Exactly solvable pieces for the mixed-spin (1, 1/2) Heisenberg model on a modulated body-centred cubic lattice, J = (1, 1/2, −2/3)

Spins 1 (A and B sites) and 1/2 (C and D sites) sit on an infinite body-centred cubic lattice with a periodic pattern of couplings. Its 3D cell has six sites (A1, A2, B, C1, C2, D), and B(1,0,0) is B shifted by (1,0,0) cells. Each cell's 24 bonds form three symmetry classes:
class 1, J₁ = 1: A1–B, A1–B(1,0,0), A1–B(0,1,0), A1–B(1,1,0), A2–B, A2–B(1,0,0), A2–B(0,1,0), A2–B(1,1,0) (making sheets)
class 2, J₂ = 1/2: A1–C1, A1–C1(−1,0,0), A1–C1(0,−1,0), A1–C1(−1,−1,0), A2–C2(0,0,−1), A2–C2(−1,0,−1), A2–C2(0,−1,−1), A2–C2(−1,−1,−1) (making sheets)
class 3, J₃ = −2/3: C1–D, C1–D(−1,0,0), C1–D(0,−1,0), C1–D(−1,−1,0), C2–D, C2–D(−1,0,0), C2–D(0,−1,0), C2–D(−1,−1,0) (making sheets)
H = Σ J Sᵢ·Sⱼ counts each bond once, with ħ = 1. Bound the ground-state energy per site, e.

Decimal bounds are rounded outwards (lower ones down, upper ones up). Gaps and percentages come from the printed numbers.

Let cₖ be the mean of ⟨S·S⟩ over class k. The classes have 4/3, 4/3 and 4/3 bonds per site, so e = (4/3)c₁ + (2/3)c₂ − (8/9)c₃. An operator inequality on a small piece, averaged over its symmetry copies, constrains c₁, c₂ and c₃ in any state. Minimizing e under such constraints gives a lower bound. A piece's sites are numbered as listed, and a sum of spins shares its letter with its quantum number.

Single bonds allow −2 ≤ c₁ ≤ 1 for spins 1 and 1, −1 ≤ c₂ ≤ 1/2 for spins 1/2 and 1 and −3/4 ≤ c₃ ≤ 1/4 for spins 1/2 and 1/2, so e ≥ −32/9, with the optimum c = (−2, −1, 1/4).

Stars.
(a) On the eight-arm star {A1, C1, C1(−1,0,0), C1(0,−1,0), C1(−1,−1,0), B, B(1,0,0), B(0,1,0), B(1,1,0)}, K = S₂+…+S₉ and T = S₁+K give S₁·K = (1/2)T(T+1) − (1/2)K(K+1) − 1, with minimum −7 at (K, T) = (6, 5) (next −6 at (5, 4), then −5 at (4, 3)). Its bonds 1–6, 1–7, 1–8, 1–9 (class 1) and 1–2, 1–3, 1–4, 1–5 (class 2) give 4c₁ + 4c₂ ≥ −7, which the last optimum's −12 violates.
(b) On the eight-arm star {B, A1, A2, A1(−1,0,0), A1(0,−1,0), A2(−1,0,0), A2(0,−1,0), A1(−1,−1,0), A2(−1,−1,0)}, K = S₂+…+S₉ and T = S₁+K give S₁·K = (1/2)T(T+1) − (1/2)K(K+1) − 1, with minimum −9 at (K, T) = (8, 7) (next −8 at (7, 6), then −7 at (6, 5)). Its eight bonds of class 1 give 8c₁ ≥ −9, which the last optimum's −16 violates.
By c₃ ≤ 1/4, (a) and (b), e = (8/9)(−c₃) + (1/6)(4c₁ + 4c₂) + (1/12)(8c₁) ≥ −2/9 − 7/6 − 3/4 = −77/36, now at c = (−9/8, −5/8, 1/4).

Complete multipartite pieces.
(c) On the complete bipartite graph of 2 + 4 sites {A1, A2, B, B(1,0,0), B(0,1,0), B(1,1,0)}, K = S₁+S₂, L = S₃+S₄+S₅+S₆ and T = K+L give K·L = (1/2)T(T+1) − (1/2)L(L+1) − (1/2)K(K+1), with minimum −10 at (K, L, T) = (2, 4, 2) (next −8 at (2, 3, 1)). Its eight bonds of class 1 give 8c₁ ≥ −10, which the last optimum's −9 satisfies.
They gain nothing, as c = (−9/8, −5/8, 1/4) still satisfies all 9 inequalities kept for these pieces. The others aren't listed here.

Trial states give upper bounds.
Put B, C1, C2 and D down and A1 and A2 up in every cell. Then 8 of 8, 8 of 8 and 0 of 8 bonds are antiparallel, so c = (−1, −1/2, 1/4) and e ≤ −17/9 < −1.8888.
On each antiparallel bond, with i up and j down, now apply exp(−2iθ SˣᵢSʸⱼ), and write s = sin θ, u = cos θ. These gates commute, and a partner of spin S shortens a site's mean spin by u^(2S). Summing 2S over a site's partners gives m = 12 (A1, A2), 16 (B), 8 (C1, C2) and 0 (D). With g = uᵐ⁻¹, a gated bond's ⟨S·S⟩ is multiplied by gᵢgⱼ + s(gᵢ + gⱼ), and any other's by u^(2S) for each partner that its ends don't share:
  c₁ = −u²⁶ − su¹¹ − su¹⁵
  c₂ = −(1/2)u¹⁸ − (1/2)su⁷ − (1/2)su¹¹
  c₃ = (1/4)u⁸
At s = 0.08, c ≈ (−1.07338, −0.54965, 0.24366) and e ≤ −2.0141.

Each row keeps the pieces above it, except in the last column. Gaps run from the exact fractions above to the −2.0141 of the gated state, relative to its magnitude.
pieces added | inequalities kept for these pieces (the strongest for each left side) | e ≥ | gap | e ≥ from these and single bonds
single bonds | 6 | −3.5556 | 77% | −3.5556
stars | 13 | −2.1389 | 6.2% | −2.1389
complete multipartite pieces | 9 | −2.1389 | 6.2% | −2.3056
The last column also rests on:
  4c₁ + 4c₂ ≥ −15/2, from equal weights on the complete bipartite graph of 2 + 4 sites {C1(−1,−1,0), B, A1, A1(−1,0,0), A1(0,−1,0), A1(−1,−1,0)}
  for complete multipartite pieces, e = (8/9)(−c₃) + (1/12)(8c₁) + (1/6)(4c₁ + 4c₂) ≥ −2/9 − 5/6 − 5/4 = −83/36
Of the inequalities kept in all rows together, 18 aren't printed above, as no bound in the table needs them.

So −2.1389 ≤ e ≤ −2.0141. The gated state leaves slack 0.0063 in c₃ ≤ 1/4, 0.5079 in (a) and 0.4130 in (b). Multiplied by 8/9, 1/6 and 1/12, that is 4%, 68% and 28% of the gap of 0.1248. With e ≤ −2.0141, single bonds and the lettered inequalities force −1.125 ≤ c₁ ≤ −0.937; −0.813 ≤ c₂ ≤ −0.437; c₃ ≥ 0.109.